A lower bound from overlapping impurity models for a 16-site piece of the square lattice in the Hubbard model

The sites, with one orbital each, lie on a square grid:

 1   2
 3   4   5   6   7   8   9  10
11  12          13  14  15  16

The 20 nearest-neighbour bonds are 1–2, 3–4–…–10, 11–12, 13–14–15–16, 1–3, 2–4, 3–11, 4–12, 7–13, 8–14, 9–15 and 10–16. The Hamiltonian is H = −t Σ hᵢⱼ + U Σ nᵢ↑nᵢ↓, where hᵢⱼ = Σσ (c†ᵢσ cⱼσ + h.c.) hops along a bond. Here t = 1 and U = 6, so energies are in units of t.

We bound E₀, the lowest energy of this finite lattice model with 14 electrons, by writing H as small impurity models plus free electrons.

Bounds are rounded outwards (lower ones down, upper ones up). Gaps and their percentages come from the printed numbers.

The one-electron levels are ±2.663, ±2.542, ±1.802, ±1.210, ±1, ±0.658, ±0.510 and ±0.202, so 14 free electrons close a shell below a gap of 0.308. The best determinant found, which breaks spin symmetry with |n↑ − n↓| up to 0.90, gives −8.101 and a matrix-product state of bond dimension 320 gives E₀ ≤ −10.304. The difference, 2.203, serves as the correlation energy.

Let P be the spin-summed density matrix of free electrons at a temperature τ. For τ = 1, the best of seven tried for single sites, the chemical potential is −0.38 and the occupations, each rounded from its full value, are 1.82, 1.79, 1.61, 1.39, 1.30, 1.14, 1.07, 0.91, 0.72, 0.58, 0.52, 0.40, 0.34, 0.20, 0.10 and 0.09. In P, site i is tied to just one other orbital, its bath fᵢ ∝ Σ Pᵢⱼcⱼ over j ≠ i. Since 6n↑n↓ = 3(n − 1)² + 3(n − 1), we take from H, for each site, the two-orbital piece 3(nᵢ − 1)² − vΣσ(c†ᵢσfᵢσ + h.c.) + a(nᵢ − 1) + b(Σσ f†ᵢσfᵢσ − 1), with fᵢ normalized. What remains has no interaction, and the lowest energies of all the parts add up to a lower bound, although the fᵢ overlap. A piece's lowest energy is taken over all electron numbers. Below, fᵢ is row i of 100P, rounded and without its smallest entries, for the first of the equivalent sites; v, a and b are tuned; and the slack is the piece's mean in the symmetry-averaged trial state less its bound.

sites | fᵢ ∝ | v | a | b | energy ≥ | slack
1, 11 | 38c₂ + 36c₃ − 6c₁₂ + 4c₄ − 4c₅ + 2c₁₁ | 0.6 | 1.7 | 0.27 | −0.4949 | 0.180
2, 12 | 38c₁ + 34c₄ − 6c₁₁ + 4c₃ + 2c₅ − 2c₆ | 0.57 | 1.74 | 0.25 | −0.4610 | 0.197
3 | 36c₁ + 36c₁₁ + 30c₄ + 4c₂ + 4c₁₂ − 2c₆ | 0.63 | 1.78 | 0.32 | −0.5449 | 0.270
4 | 36c₅ + 34c₂ + 34c₁₂ + 30c₃ + 4c₁ + 4c₁₁ + 2c₆ − 2c₇ | 0.72 | 1.77 | 0.39 | −0.6638 | 0.262
5 | 40c₆ + 36c₄ − 4c₁ − 4c₁₁ + 2c₂ + 2c₇ − 2c₈ + 2c₁₂ − 2c₁₃ | 0.61 | 1.76 | 0.21 | −0.5238 | 0.176
6 | 40c₅ + 38c₇ − 4c₁₄ − 2c₂ − 2c₃ + 2c₄ + 2c₈ − 2c₉ − 2c₁₂ + 2c₁₃ | 0.64 | 1.75 | 0.21 | −0.5651 | 0.177
7 | 38c₆ + 36c₁₃ + 34c₈ − 6c₁₅ + 4c₁₄ − 2c₄ + 2c₅ | 0.65 | 1.78 | 0.31 | −0.5701 | 0.217
8 | 35c₉ + 34c₇ + 32c₁₄ − 6c₁₆ + 4c₁₃ + 3c₁₅ − 2c₅ + 2c₆ | 0.58 | 1.78 | 0.21 | −0.4846 | 0.256
9 | 36c₁₀ + 35c₈ + 32c₁₅ − 6c₁₃ + 4c₁₆ + 3c₁₄ − 2c₆ | 0.63 | 1.73 | 0.22 | −0.5468 | 0.248
10 | 38c₁₆ + 36c₉ − 6c₁₄ + 4c₁₅ | 0.55 | 1.82 | 0.25 | −0.4436 | 0.186
13 | 36c₇ + 36c₁₄ − 6c₉ + 4c₈ − 2c₅ + 2c₆ + 2c₁₅ | 0.52 | 1.83 | 0.23 | −0.4073 | 0.197
14 | 36c₁₃ + 35c₁₅ + 32c₈ − 6c₁₀ − 4c₆ + 4c₇ + 3c₉ | 0.61 | 1.69 | 0.19 | −0.5173 | 0.238
15 | 36c₁₆ + 35c₁₄ + 32c₉ − 6c₇ + 4c₁₀ + 3c₈ + 2c₁₃ | 0.61 | 1.73 | 0.22 | −0.5186 | 0.243
16 | 38c₁₀ + 36c₁₅ − 6c₈ + 4c₉ | 0.56 | 1.82 | 0.26 | −0.4559 | 0.209

The 16 pieces add up to at least −8.1536. H's one-body matrix less theirs has eigenvalues e = −3.106, −3.050, −2.471, −2.036, −1.934, −1.931, −1.928, −1.926, −1.923, −1.919, −1.912, −1.889, −1.862, −1.728, −1.430 and −1.134, and the remainder is Σ e(n − 1) over those orbitals, plus (U/2)(14 − 16) = −6. With 14 electrons Σ e(n − 1) is at least −0.734, so E₀ ≥ −6 − 0.734 − 8.1536 = −14.8876. The 16 pieces' slacks add up to 3.433, which is 75% of the 4.5836 between this and the upper bound. The pieces take so much hopping that the gap at the Fermi level shrinks from 0.308 to almost nothing in the remainder.

With P unrounded, τ sets how far the baths reach. A piece can also be a bond with its baths (orthogonalized to it and each other), any one-body terms and tuned shares of U. Each bound is found and verified in about 0.3 s for sites and 1.8 s for bonds, and gaps are shares of the correlation energy.

τ | neighbours' share of Σ Pᵢⱼ², i ≠ j | E₀ ≥ from 16 sites | gap | E₀ ≥ from 20 bonds | gap
0.1 | 79% | −17.144 | 310% | −14.293 | 181%
0.2 | 84% | −16.494 | 281% | −13.867 | 162%
0.3 | 87% | −15.986 | 258% | −13.554 | 148%
0.5 | 93% | −15.354 | 229% | −13.032 | 124%
0.7 | 96% | −15.045 | 215% | −12.702 | 109%
1 | 98% | −14.853 | 206% | −12.436 | 97%
2 | 99.6% | −14.906 | 209% | −12.541 | 102%

Without baths, the bounds and gaps are −20.772 (475%) for sites, −17.466 (325%) for bonds, −14.901 (209%) for triples and −12.524 (101%) for connected sets of four. At best, −12.436 ≤ E₀ ≤ −10.304. At other U, the best of those temperatures give:

U | best determinant | E₀ ≤ | τ | E₀ ≥ from sites | gap | τ | E₀ ≥ from bonds | gap
0.5 | −19.225 | −19.290 | 0.1 | −19.602 | 480% | 0.1 | −19.419 | 198%
1 | −17.683 | −17.942 | 0.2 | −18.731 | 305% | 0.3 | −18.329 | 149%
2 | −14.607 | −15.618 | 0.5 | −17.512 | 187% | 0.7 | −16.493 | 87%
4 | −10.329 | −12.306 | 0.7 | −15.885 | 181% | 1 | −13.901 | 81%
8 | −6.800 | −9.061 | 2 | −14.120 | 224% | 1 | −11.533 | 109%